Cutting a C₂₁H₁₅ cation with four hexagons into fragments: lower bounds in the Hubbard model

The neutral parent is C₂₁H₁₅, with the SMILES [CH2]c1ccc2ccc3c4cccc(C=C)c4ccc3c2c1. Its 21 carbons, numbered in that order, have one π orbital each, and the 24 bonds are 1–2–…–15, 16–17–18–19–20–21, 2–21, 5–20, 8–19, 9–16 and 13–16. The Hamiltonian is H = −t Σ hᵢⱼ + U Σ nᵢ↑nᵢ↓, where hᵢⱼ = Σσ (c†ᵢσ cⱼσ + h.c.) hops along a bond. Here t = 1 and U = 2, so energies are in units of t.

We bound E₀, the lowest energy of this finite lattice model with 20 π electrons, using interacting pieces of at most six atoms.

Bounds are rounded outwards (lower ones down, upper ones up), unless marked “about”. Gaps and percentages come from the printed numbers.

From above, the best determinant found, which breaks spin symmetry with |n↑ − n↓| up to 0.43, gives −18.800 and a matrix-product state of bond dimension 300 gives E₀ ≤ −20.176, with a hopping energy of −27.0. For a lower bound, put xᵢ = nᵢ − 1 and qᵢ = xᵢ²/2. Since Σxᵢ = −1, the on-site terms equal 2Σqᵢ − 1, and any multiple μ(Σxᵢ + 1) can be subtracted. If H is cut into pieces, E₀ is at least the sum of their lowest eigenvalues, each taken over all electron numbers N and spins S (Anderson's bound).

Start with the bonds. Each term is shared equally among those of the 24 pieces that contain it. Here μ = −1.8, which leaves a constant of 0.8. Like pieces share a row.

piece | how many | N, S | energy ≥
−h₁₂ + 2q₁ + (2/3)q₂ + 1.8x₁ + 0.6x₂ | 1 | 2, 0 | −1.622
−h₂₃ + (2/3)q₂ + q₃ + 0.6x₂ + 0.9x₃ | 11 | 2, 0 | −1.641
−h₃₄ + q₃ + q₄ + 0.9(x₃ + x₄) | 5 | 2, 0 | −1.562
−h₅,₂₀ + (2/3)(q₅ + q₂₀) + 0.6(x₅ + x₂₀) | 6 | 2, 0 | −1.695
−h₁₄,₁₅ + q₁₄ + 2q₁₅ + 0.9x₁₄ + 1.8x₁₅ | 1 | 1, 1/2 | −1.620

So E₀ ≥ 0.8 − 1.622 − 11×1.641 − 5×1.562 − 6×1.695 − 1.620 = −38.473. The pieces' ground states disagree: ⟨q₂⟩ is 0.203 in {2, 3} but 0.217 in {1, 2} (the trial state has 0.199). Moving a little of a term to the piece where it contributes the higher energy raises the sum.

The next table tunes the shares, then adds a free-electron piece that spans the whole graph (its minimum is −Σ|one-electron levels|), and then lets overlapping pieces trade terms Sᵢ·Sⱼ, xᵢxⱼ and longer hops that cancel in the sum. Each entry has its own tuned μ. A piece that lies inside a larger one is dropped. A linking piece is a bond that those rings miss, with its neighbours if that makes at most six.

pieces | how many | atoms in each | equal | tuned | free piece | trades | gap/hopping energy | seconds
bonds | 24 | 2 | −38.44 | −38.20 | −25.95 | −25.95 | 21% | 3.8
stars (an atom and its neighbours) | 19 | 3–4 | −24.42 | −22.91 | −22.72 | −22.43 | 8.3% | 5.8
connected triples | 35 | 3 | −27.28 | −26.09 | −23.73 | −23.48 | 12% | 13
hexagons with linking pieces | 6 | 4–6 | −24.25 | −23.77 | −22.39 | −22.07 | 7.0% | 19
connected sets of four | 59 | 4 | −27.52 | −22.64 | −22.48 | −21.84 | 6.2% | 160
bonds with all their neighbours | 22 | 4–6 | −24.64 | −22.40 | −22.22 | −21.20 | 3.8% | 100

For the bonds with all their neighbours, the three steps remove 50%, 4% and 23% of the equal shares' gap. The connected sets of four end above the hexagons with linking pieces, although the latter have up to six atoms. Without the free piece, the tuned bonds do worse than simply dropping U, which gives about −28.40.

Here is a whole certificate on the hexagons with linking pieces, with the shares from the column “free piece” rounded. Here μ = −0.6, which leaves a constant of −0.4. A piece's slack is its mean in the trial state less its bound.

piece | copies | N, S | energy ≥ | slack
−0.9h₁₂ − 0.5h₂₃ − 0.6h₂,₂₁ + 2q₁ + 1.8q₂ + 0.3q₂₁ + 0.6x₁ + 0.4x₂ + 0.1x₂₁ | 1 | 4, 0 | −1.699 | 0.079
−0.4(h₂₃ + h₂₀,₂₁) − 0.3(h₂,₂₁ + h₅,₂₀) − 0.9h₃₄ − 0.6h₄₅ + 0.2q₂ + 2(q₃ + q₄) + 1.1q₅ + 1.5q₂₀ + 1.7q₂₁ + 0.2(x₂ + x₅) + 0.6x₃ + 0.5(x₄ + x₂₁) + 0.3x₂₀ | 1 | 6, 0 | −2.276 | 0.382
−0.5(h₅₆ + h₇₈) − 0.2(h₅,₂₀ + h₈,₁₉) − 0.8h₆₇ − 0.1h₁₉,₂₀ + 0.9q₅ + 2(q₆ + q₇) + 1.4q₈ + 0.6q₁₉ + 0.5q₂₀ + 0.3(x₅ + x₈) + 0.5(x₆ + x₇) + 0.2(x₁₉ + x₂₀) | 1 | 5, 1/2 | −1.680 | 0.354
−0.2(h₈₉ + h₈,₁₉ + h₉,₁₆) − 0.5(h₁₆,₁₇ + h₁₈,₁₉) − 0.7h₁₇,₁₈ + 0.6(q₈ + q₉) + 1.1q₁₆ + 2(q₁₇ + q₁₈) + 1.4q₁₉ + 0.2(x₈ + x₉) + 0.4x₁₆ + 0.6x₁₇ + 0.5x₁₈ + 0.3x₁₉ | 1 | 6, 0 | −1.635 | 0.411
−0.5h₉,₁₀ − 0.2(h₉,₁₆ + h₁₃,₁₆) − 0.9(h₁₀,₁₁ + h₁₁,₁₂) − 0.4h₁₂,₁₃ + 1.4q₉ + 2(q₁₀ + q₁₁) + 1.8q₁₂ + 0.5(q₁₃ + q₁₆) + 0.3(x₉ + x₁₃) + 0.5(x₁₀ + x₁₁) + 0.4x₁₂ + 0.2x₁₆ | 1 | 6, 0 | −2.500 | 0.278
−0.4(h₁₂,₁₃ + h₁₃,₁₆) − 0.8h₁₃,₁₄ − 0.9h₁₄,₁₅ + 0.2q₁₂ + 1.5q₁₃ + 2(q₁₄ + q₁₅) + 0.4q₁₆ + 0.1x₁₂ + 0.2x₁₃ + 0.6(x₁₄ + x₁₅) | 1 | 4, 0 | −2.169 | 0.178
−0.1(h₁₂ + h₂₃ + h₂,₂₁ + h₃₄ + h₁₀,₁₁ + h₁₁,₁₂ + h₁₄,₁₅) − 0.4(h₄₅ + h₁₃,₁₆) − 0.5(h₅₆ + h₅,₂₀ + h₇₈ + h₉,₁₀ + h₁₆,₁₇ + h₁₈,₁₉) − 0.2(h₆₇ + h₁₂,₁₃ + h₁₃,₁₄) − 0.8h₈₉ − 0.6(h₈,₁₉ + h₉,₁₆ + h₂₀,₂₁) − 0.3h₁₇,₁₈ − 0.9h₁₉,₂₀ + 0.1(x₄ + x₅ + x₆ + x₇ + x₈ + x₉ + x₁₀ + x₁₁ + x₁₂ + x₁₃ + x₁₈ + x₁₉ + x₂₀) | 1 | free | −10.202 | 0.703

So E₀ ≥ −0.4 − 1.699 − 2.276 − 1.680 − 1.635 − 2.500 − 2.169 − 10.202 = −22.561. The slacks add up to 2.385, which is this certificate's gap, and 29% of that lies in the free piece. The best entry in the table of all the cuts gives −21.20 ≤ E₀ ≤ −20.176.